Which excitation classes a density-matrix bound needs: 6-fluorofulvene (C₆H₅F) with C4–H4 at 1.6 Å, (8e, 8o)

The model geometry is planar Cs, with these bond lengths in Å: C1–C2 1.34; C1–C5 1.46; C2–C3 1.46; C3–C4 1.34; C4–C5 1.46; C5–C6 1.33; C6–F 1.33; C1–H1 1.07; C2–H2 1.07; C3–H3 1.07; C4–H4 1.07; C6–H5 1.08. Angles: C5–C1–C2 108°, C3–C2–C1 109°, C6–C5–C1 125°, F–C6–C5 123°, H1–C1–C2 128°, H2–C2–C1 127°, H3–C3–C2 124°, H4–C4–C5 124°, H5–C6–C5 125°. Dihedral: F–C6–C5–C1 180°. From there C4–H4 is set to 1.6 Å, the pieces moving rigidly. H is the Coulomb Hamiltonian of 8 electrons in the 8 natural orbitals of a ¹A′ CASSCF/6-31G solution, with 21 inner orbitals (20 a′, 1 a″) kept full. This finite model is defined by its integrals in double precision, and its lower bounds say nothing about the continuum.

Orbitals (Cs labels; main atomic weights):
1 (a″): π(C–C); C5 2p 25%, C1 2p 19%, C2 2p 17%
2 (a′): σ(C4–H4); H4 1s 47%, C4 2p 39%
3 (a″): π(C2–C3, C5–C6); C6 2p 36%, C5 2p 25%, C3 2p 19%
4 (a″): π(C1–C2, C3–C4); C4 2p 34%, C1 2p 32%, C2 2p 18%
5 (a″): mixed π; C1/C3 2p 31%, C6 2p 29%, C4 2p 17%
6 (a′): σ*(C4–H4); H4 1s 52%, C4 2p 31%
7 (a″): π*(C–C); C3 2p 33%, C2 2p 30%, C4 2p 21%
8 (a″): π*(C–C); C5 2p 42%, C6 2p 21%, C1 2p 18%

The determinant Φ with occupations |22220000⟩ lies at −329.2857 hartree. E is H's lowest singlet eigenvalue, in millihartree (mEh) from there, and −E will be called the correlation energy. If operators are sorted by whether each index is filled or empty in Φ, which classes tighten the lower bound?

Energy bounds are rounded outwards (lower ones down, upper ones up). The gaps and percentages that follow come from the printed numbers.

⟨H⟩ is linear in the one- and two-electron density matrices (the moments), so its minimum under conditions that every state obeys is a lower bound, here certified in interval arithmetic. The minimizing moments are called the optimum. With annihilators a, occupations n = a†a and their total N, ⟨B†B⟩ ≥ 0 for any linear combination B of monomials aa (D), a†a† (Q) or a†a (G). For aaa (T1) or a†aa (T2), the three-electron terms cancel in ⟨B†B + BB†⟩ ≥ 0. The moments are spin-invariant, and obey the sum rules ⟨X(N − 8)⟩ = ⟨XS_z⟩ = 0 for X = 1 or a†a.

Full CI (924 ¹A′ functions) gives a state Ψ with the leading weights |22220000⟩ 0.825, |20220200⟩ 0.033, |22022000⟩ 0.022, |12211010⟩ 0.015, |22111010⟩ 0.014, |22202000⟩ 0.014 and occupations 1.944, 1.915, 1.885, 1.883, 0.153, 0.085, 0.072, 0.064. Ψ proves E ≤ −130.455 and is numerically exact, so a lower bound's gap to that is its own slack. DQG gives E ≥ −143.99 in 0.4 s, a gap of 13.535 mEh, or 10% of the correlation energy.

Write o for an annihilator on the filled orbitals 1, 2, 3 and 4, and v for one on the empty 5, 6, 7 and 8. The column Φ has ⟨B†B⟩, or ⟨B†B + BB†⟩, in Φ for a monomial B on distinct spin orbitals. Moments are uncertified. Barring one class of monomials from the B of DQG gives:
class | monomials | Φ | E ≥ without it | factor on the gap
oo (D) | C(8,2) = 28 | 1 | −147.95 | ×1.29
ov (D) | 8×8 = 64 | 0 | −147.77 | ×1.28
vv (D) | C(8,2) = 28 | 0 | −148.18 | ×1.31
o†o† (Q) | C(8,2) = 28 | 0 | −146.71 | ×1.20
o†v† (Q) | 8×8 = 64 | 0 | −145.55 | ×1.12
v†v† (Q) | C(8,2) = 28 | 1 | −146.59 | ×1.19
o†o (G) | 8×8 = 64 | 0 | −516 | ×28.5
o†v (G) | 8×8 = 64 | 0 | −344 | ×15.8
v†o (G) | 8×8 = 64 | 1 | −322.6 | ×14.2
v†v (G) | 8×8 = 64 | 0 | −526 | ×29.2

Without vv, the optimum violates D, for example on orbitals 2 [σ(C4–H4)], 6 [σ*(C4–H4)] and 7 [π*(C–C)]. Take B₁ = a₂↓a₂↑, B₂ = a₆↓a₆↑ and B₃ = a₇↓a₇↑.
rounded mean of | Ψ | optimum
B₁†B₁ = n₂↑n₂↓ | 0.954 | 0.953
B₂†B₂ = n₆↑n₆↓ | 0.039 | 0.043
B₃†B₃ = n₇↑n₇↓ | 0.015 | 0.029
B₁†B₂ = a†₂↑a†₂↓a₆↓a₆↑ | −0.192 | −0.201
B₁†B₃ = a†₂↑a†₂↓a₇↓a₇↑ | −0.005 | −0.022
B₂†B₃ = a†₆↑a†₆↓a₇↓a₇↑ | 0.002 | −0.018
For B = B₁ + 4B₂ + 2B₃, the last column gives ⟨B†B⟩ = 0.953 + 16×0.043 + 4×0.029 − 8×0.201 − 4×0.022 − 16×0.018 = −0.227, against 0.114 in Ψ.

Without o†o†, the optimum violates Q, for example on orbitals 2 [σ(C4–H4)], 3 [π(C2–C3, C5–C6)] and 6 [σ*(C4–H4)]. Take B₁ = a†₆↑a†₆↓, B₂ = a†₃↑a†₃↓ and B₃ = a†₂↑a†₂↓.
rounded mean of | Ψ | optimum
B₁†B₁ = (1−n₆↑)(1−n₆↓) = 1 − n₆↑ − n₆↓ + n₆↑n₆↓ | 0.954 | 0.953
B₂†B₂ = (1−n₃↑)(1−n₃↓) = 1 − n₃↑ − n₃↓ + n₃↑n₃↓ | 0.039 | 0.046
B₃†B₃ = (1−n₂↑)(1−n₂↓) = 1 − n₂↑ − n₂↓ + n₂↑n₂↓ | 0.039 | 0.042
B₁†B₂ = a₆↓a₆↑a†₃↑a†₃↓ = a†₃↑a†₃↓a₆↓a₆↑ | 0.000 | 0.016
B₁†B₃ = a₆↓a₆↑a†₂↑a†₂↓ = a†₂↑a†₂↓a₆↓a₆↑ | −0.192 | −0.199
B₂†B₃ = a₃↓a₃↑a†₂↑a†₂↓ = a†₂↑a†₂↓a₃↓a₃↑ | 0.000 | 0.032
For B = B₁ − 2B₂ + 4B₃, the last column gives ⟨B†B⟩ = 0.953 + 4×0.046 + 16×0.042 − 4×0.016 − 8×0.199 − 16×0.032 = −0.359, against 0.198 in Ψ.

Without v†v, the optimum violates G, for example on orbitals 2 [σ(C4–H4)], 3 [π(C2–C3, C5–C6)], 6 [σ*(C4–H4)] and 8 [π*(C–C)]. Take B₁ = a†₆↑a₈↓ and B₂ = a†₂↑a₃↓.
rounded mean of | Ψ | optimum
B₁†B₁ = (1−n₆↑)n₈↓ = n₈↓ − n₆↑n₈↓ | 0.030 | 0.093
B₂†B₂ = (1−n₂↑)n₃↓ = n₃↓ − n₂↑n₃↓ | 0.040 | 0.073
B₁†B₂ = a†₈↓a₆↑a†₂↑a₃↓ = a†₂↑a†₈↓a₆↑a₃↓ | −0.003 | 0.214
In the last column the cross term's size exceeds the Cauchy–Schwarz limit √(0.093×0.073) = 0.082. For B = B₁ − B₂, ⟨B†B⟩ = 0.093 + 0.073 − 2×0.214 = −0.262, against 0.076 in Ψ.

Now add one three-index class to DQG. An eigenvalue is the least value of a condition's mean square over B with coefficients of norm 1, here at the DQG optimum (– if above −10⁻⁵).
class | monomials | Φ | eigenvalue | E ≥ | gap closed
ooo (T1) | C(8,3) = 56 | 1 | – | −143.99 | 0%
oov (T1) | C(8,2)×8 = 224 | 0 | −0.012 | −140.69 | 24%
ovv (T1) | 8×C(8,2) = 224 | 0 | −0.015 | −140.45 | 26%
vvv (T1) | C(8,3) = 56 | 1 | – | −143.99 | 0%
o†oo (T2) | 8×C(8,2) = 224 | 0 | −0.0056 | −143.79 | 1.5%
o†ov (T2) | 8×8×8 = 512 | 0 | −0.012 | −140.80 | 24%
o†vv (T2) | 8×C(8,2) = 224 | 1 | – | −143.99 | 0%
v†oo (T2) | 8×C(8,2) = 224 | 1 | – | −143.99 | 0%
v†ov (T2) | 8×8×8 = 512 | 0 | −0.013 | −140.69 | 24%
v†vv (T2) | 8×C(8,2) = 224 | 0 | −0.0094 | −143.57 | 3.1%

Within ovv, the DQG optimum violates T1, for example on orbitals 1 [π(C–C)], 3 [π(C2–C3, C5–C6)], 5 [mixed π] and 7 [π*(C–C)]. Take B₁ = a₇↑a₅↑a₁↓ and B₂ = a₇↑a₅↑a₃↓ (braces are anticommutators).
rounded mean of | Ψ | DQG
{B₁†, B₁} = n₁↓n₅↑n₇↑ + (1−n₁↓)(1−n₅↑)(1−n₇↑) = 1 − n₁↓ − n₅↑ − n₇↑ + n₁↓n₅↑ + n₁↓n₇↑ + n₅↑n₇↑ | 0.012 | 0.009
{B₂†, B₂} = n₃↓n₅↑n₇↑ + (1−n₃↓)(1−n₅↑)(1−n₇↑) | 0.014 | 0.000
{B₁†, B₂} = [n₅↑n₇↑ − (1−n₅↑)(1−n₇↑)]a†₁↓a₃↓ = −(1 − n₅↑ − n₇↑)a†₁↓a₃↓ | 0.008 | 0.010
In the last column B₂ has a mean square of about zero, which by Cauchy–Schwarz leaves no room for such a cross term. For B = B₁ − B₂, ⟨B†B + BB†⟩ = 0.009 + 0.000 − 2×0.010 = −0.011, against 0.010 in Ψ. Alone, this 2×2 block gives E ≥ −143.77, closing 1.6% of the gap.

Two classes in the same B also bring their cross terms. The best six of the 21 pairs within T1 or T2:
pair | their separate shares | E ≥ | gap closed
o†ov with v†ov | 24% and 24% | −137.14 | 51%
oov with ovv | 24% and 26% | −137.28 | 50%
o†ov with v†vv | 24% and 3.1% | −138.08 | 44%
o†oo with v†ov | 1.5% and 24% | −138.13 | 43%
o†vv with v†ov | 0% and 24% | −138.93 | 37%
ooo with ovv | 0% and 26% | −138.97 | 37%

Across o†ov and v†ov, the DQG optimum violates T2, for example on orbitals 2 [σ(C4–H4)], 3 [π(C2–C3, C5–C6)], 4 [π(C1–C2, C3–C4)] and 6 [σ*(C4–H4)]. Take B₁ = a†₆↓a₆↑a₄↓ and B₂ = a†₃↑a₆↑a₂↑.
rounded mean of | Ψ | DQG
{B₁†, B₁} = n₄↓n₆↑(1−n₆↓) + (1−n₄↓)(1−n₆↑)n₆↓ = n₆↓ + n₄↓n₆↑ − n₄↓n₆↓ − n₆↑n₆↓ | 0.0035 | 0.0013
{B₂†, B₂} = n₂↑(1−n₃↑)n₆↑ + (1−n₂↑)n₃↑(1−n₆↑) | 0.0019 | −0.0004
{B₁†, B₂} = [n₆↑ + (1−n₆↑)]a†₃↑a†₄↓a₆↓a₂↑ = a†₃↑a†₄↓a₆↓a₂↑ | 0.0000 | −0.0022
The last column's −0.0004 for B₂ is already impossible, and the cross term makes it worse. For B = B₁ + B₂, ⟨B†B + BB†⟩ = 0.0013 − 0.0004 − 2×0.0022 = −0.0035, against 0.0054 in Ψ. Alone, this 2×2 block gives E ≥ −143.97, closing 0.1% of the gap.

Across oov and ovv, the DQG optimum violates T1, for example on orbitals 2 [σ(C4–H4)], 3 [π(C2–C3, C5–C6)], 5 [mixed π] and 6 [σ*(C4–H4)]. Take B₁ = a₆↑a₃↓a₂↑ and B₂ = a₆↑a₅↑a₂↓.
rounded mean of | Ψ | DQG
{B₁†, B₁} = n₂↑n₃↓n₆↑ + (1−n₂↑)(1−n₃↓)(1−n₆↑) = 1 − n₂↑ − n₃↓ − n₆↑ + n₂↑n₃↓ + n₂↑n₆↑ + n₃↓n₆↑ | 0.0018 | 0.0005
{B₂†, B₂} = n₂↓n₅↑n₆↑ + (1−n₂↓)(1−n₅↑)(1−n₆↑) | 0.0014 | −0.0004
{B₁†, B₂} = [n₆↑ + (1−n₆↑)]a†₂↑a†₃↓a₅↑a₂↓ = a†₂↑a†₃↓a₅↑a₂↓ | 0.0000 | −0.0018
The last column's −0.0004 for B₂ is already impossible, and the cross term makes it worse. For B = B₁ + B₂, ⟨B†B + BB†⟩ = 0.0005 − 0.0004 − 2×0.0018 = −0.0035, against 0.0032 in Ψ. Alone, this 2×2 block gives E ≥ −143.97, closing 0.1% of the gap.

From the best pair, classes are added according to the eigenvalue that they expose at the last optimum.
added | eigenvalue | spin-adapted operators | E ≥ | gap over −E | DQG gap closed | seconds
o†ov, v†ov | −0.015 | 384 | −137.14 | 5.1% | 51% | 1.3
o†vv | −0.0061 | 472 | −135.33 | 3.7% | 64% | 1.8
o†oo | −0.0036 | 560 | −133.18 | 2.1% | 80% | 2.3
v†vv | −0.0016 | 648 | −132.047 | 1.2% | 88% | 3.6
v†oo | −0.00062 | 736 | −130.955 | 0.38% | 96% | 4.8
ooo, oov, ovv, vvv | not calculated | 960 | −130.954 | 0.38% | 96% | 5.6

With 40% of the operators, o†ov and v†ov bring 53% of what all of T1 and T2 bring.